11 repelling beads joined by 14 springs into two beads bridged by strands of 1, 2, 3, 4 and 4 springs

Classical beads a to k move in three dimensions. Each of the springs ab, ah, bc, cd, ce, cg, ck, de, df, dh, di, fg, ij, jk has the energy r²/2, and each of the 55 pairs of beads adds 1/r², r being their distance. Springs can cross. Enclose the lowest energy E₀.

Bounds are rounded outwards (lower ones down, upper ones up), the best c down, and energies in other dimensions up. Unless stated otherwise, gaps come from the printed bounds.

For any w > 0, 1/r² ≥ m(w) − wr²/2 with m = √(2w), and equality at w = 2/r⁴. Giving each pair a weight w leaves Σ m(w) plus a quadratic form in the positions, with the matrix Ω = L − L(w), where L is the springs' graph Laplacian and L(w) that of the weights. So Ω ⪰ 0 proves E₀ ≥ Σ m(w).

Equal weights. The degrees are 2, 2, 5, 5, 2, 2, 2, 2, 2, 2, 2, and det(λ − L) = λ(λ − 2)(λ² − 4λ + 2)(λ³ − 11λ² + 33λ − 28)(λ⁴ − 11λ³ + 39λ² − 52λ + 22). Its lowest nonzero root, 0.5858, must cover the eigenvalue 11w of L(w), so w = 0.05325 (rounded down) and E₀ ≥ 17.94.

Paths. There are 14, 24, 16, 1 pairs at graph distances D = 1, 2, 3, 4. Try w = c/D⁴. By Cauchy–Schwarz a pair's r² is at most D times the sum of r² along a shortest path, so it loads each spring there by c/D³, shared equally among such paths. The loads, divided by c, are
bc ck dh di: 1 + 5/8 + (11/2)/27 + (1/2)/64 = 1.8365
cd: 1 + 5/8 + 4/27 = 1.7731
cg df: 1 + 4/8 + 4/27 = 1.6481
ce de: 1 + 3/8 + 1/27 = 1.412
ab ah ij jk: 1 + 2/8 + (5/2)/27 + (1/2)/64 = 1.3504
fg: 1 + 1/8 + 2/27 = 1.1991
Loads up to 1 keep Ω ⪰ 0, so c ≈ 0.5445. The unrounded c gives m ≈ 1.0436, 0.2609, 0.1160, 0.0652 and E₀ ≥ 22.79. Testing Ω directly allows c = 0.661, for 25.11.

Free weights. E is convex in the Gram matrix of the beads, so its minimum in 10 dimensions is easy to find, and its unrounded distances give the best w, here rounded down.
pairs | D | r | w | m | r in 3D
ab ah ij jk | 1 | 1.324 | 0.651 | 1.1411 | 1.34
bc ck dh di | 1 | 1.498 | 0.397 | 0.8911 | 1.51
cd | 1 | 1.390 | 0.535 | 1.0344 | 1.40
ce de | 1 | 1.331 | 0.636 | 1.1278 | 1.32
cg df | 1 | 1.443 | 0.461 | 0.9602 | 1.44
fg | 1 | 1.284 | 0.735 | 1.2124 | 1.28
ac ad cj dj | 2 | 2.400 | 0.0602 | 0.3470 | 2.41
bd ch ci dk | 2 | 2.258 | 0.0769 | 0.3922 | 2.29
be eh ei ek | 2 | 2.276 | 0.0745 | 0.3860 | 2.01
bg fh fi gk | 2 | 2.443 | 0.0561 | 0.3350 | 2.24
bh ik | 2 | 2.052 | 0.112 | 0.4733 | 2.09
bk hi | 2 | 2.537 | 0.0482 | 0.3105 | 2.92
cf dg | 2 | 1.966 | 0.133 | 0.5158 | 1.96
ef eg | 2 | 2.143 | 0.0949 | 0.4357 | 2.63
ae ej | 3 | 2.770 | 0.0339 | 0.2604 | 2.41
af ag fj gj | 3 | 3.209 | 0.0188 | 0.1939 | 2.96
ai ak bj hj | 3 | 3.446 | 0.0141 | 0.1679 | 3.89
bf fk gh gi | 3 | 2.933 | 0.027 | 0.2324 | 2.77
bi hk | 3 | 3.263 | 0.0176 | 0.1876 | 3.59
aj | 4 | 3.991 | 0.00788 | 0.1255 | 4.57
Ω has the diagonal 0.47, 0.526, 2.167, 2.167, 0.172, 0.372, 0.372, 0.526, 0.526, 0.47, 0.526, and exact elimination finds only the positive pivots 0.470, 0.266, 0.989, 2.06, 0.009, 0.190, 0.005, 0.003, 0.006, 0.006. So E₀ ≥ 27.26. Weights of 14 digits (0.01 s) give 27.27, and with the best of 150 descents in 3D,
27.27 ≤ E₀ ≤ 27.52.

Relative to the upper bound, the gap is 35% with equal weights, 17% with paths, 8.8% with the best c and 0.91% with free weights. The relaxed optimum spans 4 dimensions (numerically), with Σx² = 14.4, 7.46, 6.00, 2.06 along its principal axes. The trial has Σx² = 18.9, 6.16, 5.78. Of the gap, from unrounded values, 0.1% is the quadratic form Ω, and the tangents lose 99.9%, led by the rows of ef (31.2%), be (20.7%) and bk (10.3%). The best energies found in 1D (49.61) and in 2D (29.93) obey the same bound.